A parabolic quantum dot with Rashba coupling in a magnetic field

An electron in the continuum plane has H = ½π² + 4.5r² + 2(σ_xπ_y − σ_yπ_x) − 0.25σ_z, with π = p + 1.25(−y, x) for a field B = 2.5, Pauli matrices σ and ħ = m = e = 1. Enclose E, the lowest level with J = L_z + σ_z/2 = 1/2.

Bounds, including intermediate ones, are rounded outwards (lower ones down, upper ones up). Relative gaps and percentages come from the printed numbers.

The Fock–Darwin frequencies are Ω = √(9 + 1.5625) = 3.25 and Ω ± B/2 = 4.5 and 2. With n₊ and n₋ circular quanta, L_z = n₊ − n₋ and the energy is 3.25 + 4.5n₊ + 2n₋ − 0.25σ_z. The coupling raises n₊ while turning ↑ to ↓, with the squared element (2·4.5)²(n₊ + 1)/3.25 = (324/13)(n₊ + 1), and raises n₋ while turning ↓ to ↑, with (64/13)(n₋ + 1). The sector is a chain with energies aᵢ and bonds bᵢ from i to i + 1:
i | n₊, n₋, spin | aᵢ | bᵢ²
0 | 0, 0, ↑ | 3 | 324/13
1 | 1, 0, ↓ | 8 | 64/13
2 | 1, 1, ↑ | 9.5 | 648/13
3 | 2, 1, ↓ | 14.5 | 128/13
4 | 2, 2, ↑ | 16 | 972/13
5 | 3, 2, ↓ | 21 | 192/13
6 | 3, 3, ↑ | 22.5 | 1296/13
7 | 4, 3, ↓ | 27.5 | 256/13

Read as a gauge field, the coupling costs 4, and the diamagnetic inequality gives H ≥ 3 − 4 − 0.25 = −1.25. Completing a square on each mode instead leaves 3.25 − 0.25 − 72/13 for ↑ and 3.25 + 0.25 − 32/13 for ↓, so H ≥ −33/13.

Cutting the chain gives upper bounds. For lower bounds, Cauchy–Schwarz trades each bond b of the tail for shifts −w and −b²/w of its two sites. If the tail then stays above ε, there are at most as many levels below ε as negative pivots dᵢ = aᵢ − ε − bᵢ²/dᵢ₊₁.

Keep 3 sites, with w alternating between 3.9 and 0.82 from b₂ on. Site 3 becomes 14.5 − 0.82 − (648/13)/3.9 ≥ 0.898, and site 4 becomes 16 − 3.9 − (128/13)/0.82 ≥ 0.092. Every two sites these rise by 0.11 and 0.50. At ε = −0.326:
  d₂ = 9.826 − 3.9 ≈ 5.926
  d₁ = 8.326 − (64/13)/5.926 ≈ 7.49524
  d₀ = 3.326 − (324/13)/7.49524 ≈ 0.00081
With no negative pivots, E ≥ −0.326. The plain cut at ε = −0.227 has
  d₂ = 9.727
  d₁ = 8.227 − (64/13)/9.727 ≈ 7.7209
  d₀ = 3.227 − (324/13)/7.7209 ≈ −0.0010
With one negative pivot, E ≤ −0.227.

Keep 6 sites, with w alternating between 0.81 and 3.9 from b₅ on. Site 6 becomes 22.5 − 3.9 − (192/13)/0.81 ≥ 0.366381, and site 7 becomes 27.5 − 0.81 − (1296/13)/3.9 ≥ 1.127869. Every two sites these rise by 0.42 and 0.11. At ε = −0.311848:
  d₅ = 21.311848 − 0.81 ≈ 20.501848
  d₄ = 16.311848 − (972/13)/20.501848 ≈ 12.6648972
  d₃ = 14.811848 − (128/13)/12.6648972 ≈ 14.0344115
  d₂ = 9.811848 − (648/13)/14.0344115 ≈ 6.2601384
  d₁ = 8.311848 − (64/13)/6.2601384 ≈ 7.5254314
  d₀ = 3.311848 − (324/13)/7.5254314 ≈ 0.0000011
With no negative pivots, E ≥ −0.311848. The plain cut at ε = −0.311769 has
  d₅ = 21.311769
  d₄ = 16.311769 − (972/13)/21.311769 ≈ 12.80341496
  d₃ = 14.811769 − (128/13)/12.80341496 ≈ 14.042743402
  d₂ = 9.811769 − (648/13)/14.042743402 ≈ 6.262166731
  d₁ = 8.311769 − (64/13)/6.262166731 ≈ 7.525607096
  d₀ = 3.311769 − (324/13)/7.525607096 ≈ −0.00000062
With one negative pivot, E ≤ −0.311769.

In exact arithmetic, with gaps relative to the oscillator energy 3.25:
sites | first w | lower | upper | relative gap | seconds
1 | 3.9 | −1.0 | 3.1 | 1.3 | 0.04
2 | 0.85 | −0.34 | −0.08 | 0.080 | 0.04
3 | 3.9 | −0.326 | −0.227 | 0.030 | 0.04
4 | 0.82 | −0.3123 | −0.3052 | 0.0022 | 0.04
5 | 3.9 | −0.3120 | −0.3102 | 5.5e-4 | 0.04
6 | 0.81 | −0.311848 | −0.311769 | 2.4e-5 | 0.05
8 | 0.78 | −0.31184350 | −0.31184307 | 1.3e-7 | 0.05
10 | 0.8 | −0.3118434923 | −0.3118434907 | 4.9e-10 | 0.05

The eigenstate's weights on sites 0 to 5 are about 0.66209, 0.29138, 0.03660, 0.00926, 5.7e-4 and 1.0e-4 (uncertified). They give ⟨σ_z⟩ ≈ 0.399. Second-order perturbation theory from site 0 gives 3 − (324/13)/5 ≈ −1.985, which is below the best lower bound by 51% of 3.25.

The lowest level at six values of J:
J | without the coupling | lower | upper
3/2 | 7.5 | 2.27069 | 2.27070
1/2 | 3 | −0.31185 | −0.31184
−1/2 | 3.5 | 0.41134 | 0.41135
−3/2 | 5.5 | 1.60563 | 1.60564
−5/2 | 7.5 | 2.96095 | 2.96096
−7/2 | 9.5 | 4.40675 | 4.40676
Of these, J = 1/2 is the lowest.